Exact dimer ground states of a spin-(½, ½, 3/2, 3/2) chain with two dimers per cell

Each cell n ∈ ℤ has spins aₙ, bₙ, cₙ and dₙ of lengths ½, ½, 3/2 and 3/2 (ħ = 1), in that order. With Tₙ = aₙ + bₙ and Uₙ = cₙ + dₙ,

H = D + λV, D = Σₙ [0.5 Tₙ² + Uₙ²], V = Σₙ [dₙ·Tₙ₊₁ + aₙ·Uₙ + bₙ₊₁·Uₙ].

Singlets on these dimers have energy 0. Bracket the range −λ₋ ≤ λ ≤ λ₊ in which no state is lower.

Bounds are rounded outwards (lower ones down, upper ones up), but values after ≈ are rounded to the nearest. Percentages come from the printed bounds.

If C is a spin, or a sum of spins, outside a dimer of total spin T, and has length at most ℓ, then −r T²/2 ≤ C·T ≤ ℓ T²/2, with r = 1 for ℓ = ½ and ℓ + 1 otherwise, the triplet being the worst case. H ≥ 0 as long as each dimer's term in D pays for its terms in λV.

For λ > 0, the terms of V, grouped by dimer, obey dₙ₋₁·Tₙ ≥ −(5/2) Tₙ²/2 and (aₙ + bₙ₊₁)·Uₙ ≥ −2 Uₙ²/2, so λ₊ ≥ 2/5.

Any state with ⟨λV⟩ < 0 wins once |λ| > ⟨D⟩/|⟨V⟩|. Trial states that gained little or nothing are left out. As a product state that repeats every two cells, couple c₁ + b₂ (spin 2) with d₁ to total spin ½, pointing down, so that ⟨c₁·d₁⟩ = −27/8, ⟨d₁·b₂⟩ = −9/8, ⟨cᶻ₁⟩ = −3/4, ⟨bᶻ₂⟩ = −1/4 and ⟨dᶻ₁⟩ = 1/2; likewise c₂ + b₃ with d₂, pointing up; point a₁ up and a₂ down. Per cell this has ⟨D⟩ = 13/8 and ⟨V⟩ = −15/8, so λ₊ ≤ 13/15 ≈ 0.8667. The best state of a finite run, with singlets elsewhere, gives λ₊ ≤ 0.8502 on c₁…b₂ (total spin 1), 0.8184 on a₁…b₂ (1) and 0.7800 on c₁…b₃ (1). Matrix-product states of bond dimension χ give λ₊ ≤ 2.1289/2.7462 ≤ 0.7753 (χ = 4), 1.8473/2.4817 ≤ 0.7444 (χ = 8) and 1.7078/2.2999 ≤ 0.7426 (χ = 16). Sharing each term among its copies in a cluster, equally or optimally, gives these lower bounds on λ₊:

best cluster tried of each length | equal shares | optimized | short of 0.7426 by | time
a₁…b₂ | 0.576 | 0.7364 | 0.83% | 0.03 s
a₁…c₂ | 0.576 | 0.7364 | 0.83% | 0.06 s
c₁…b₃ | 0.688 | 0.7384 | 0.57% | 0.7 s
b₁…b₃ | 0.688 | 0.7384 | 0.57% | 3 s

So 0.7384 ≤ λ₊ ≤ 0.7426. The lower bound comes from the row c₁…b₃, and the upper from the state with χ = 16, by separate certificates that are not printed.

For λ < 0, the terms of −V, grouped by dimer, obey −dₙ₋₁·Tₙ ≥ −(3/2) Tₙ²/2 and −(aₙ + bₙ₊₁)·Uₙ ≥ −Uₙ²/2, so λ₋ ≥ 2/3.

As a product state that repeats every cell, couple d₁ + a₂ (spin 2) with c₁ to total spin ½, pointing up, so that ⟨c₁·d₁⟩ = −27/8, ⟨c₁·a₂⟩ = −9/8, ⟨dᶻ₁⟩ = 3/4, ⟨aᶻ₂⟩ = 1/4 and ⟨cᶻ₁⟩ = −1/2; point b₁ up. Per cell this has ⟨D⟩ = 13/8 and ⟨V⟩ = 21/16, so λ₋ ≤ 26/21 ≈ 1.2381. Finite runs give λ₋ ≤ 1.2179 on c₁…b₂ (total spin 1), 1.1751 on a₁…b₂ (1) and 1.1414 on c₁…b₃ (1). Matrix-product states give λ₋ ≤ 1.5142/1.3298 ≤ 1.1387 (χ = 8) and 1.1744/1.0375 ≤ 1.132 (χ = 16). Clusters give these lower bounds on λ₋:

best cluster tried of each length | equal shares | optimized | short of 1.132 by | time
a₁…b₂ | 0.7659 | 1.115 | 1.5% | 0.03 s
a₁…c₂ | 0.7659 | 1.115 | 1.5% | 0.06 s
c₁…b₃ | 1.043 | 1.117 | 1.3% | 0.9 s
b₁…b₃ | 1.043 | 1.117 | 1.3% | 4 s

So 1.117 ≤ λ₋ ≤ 1.132. The lower bound comes from the row c₁…b₃, and the upper from the state with χ = 16, by separate certificates that are not printed.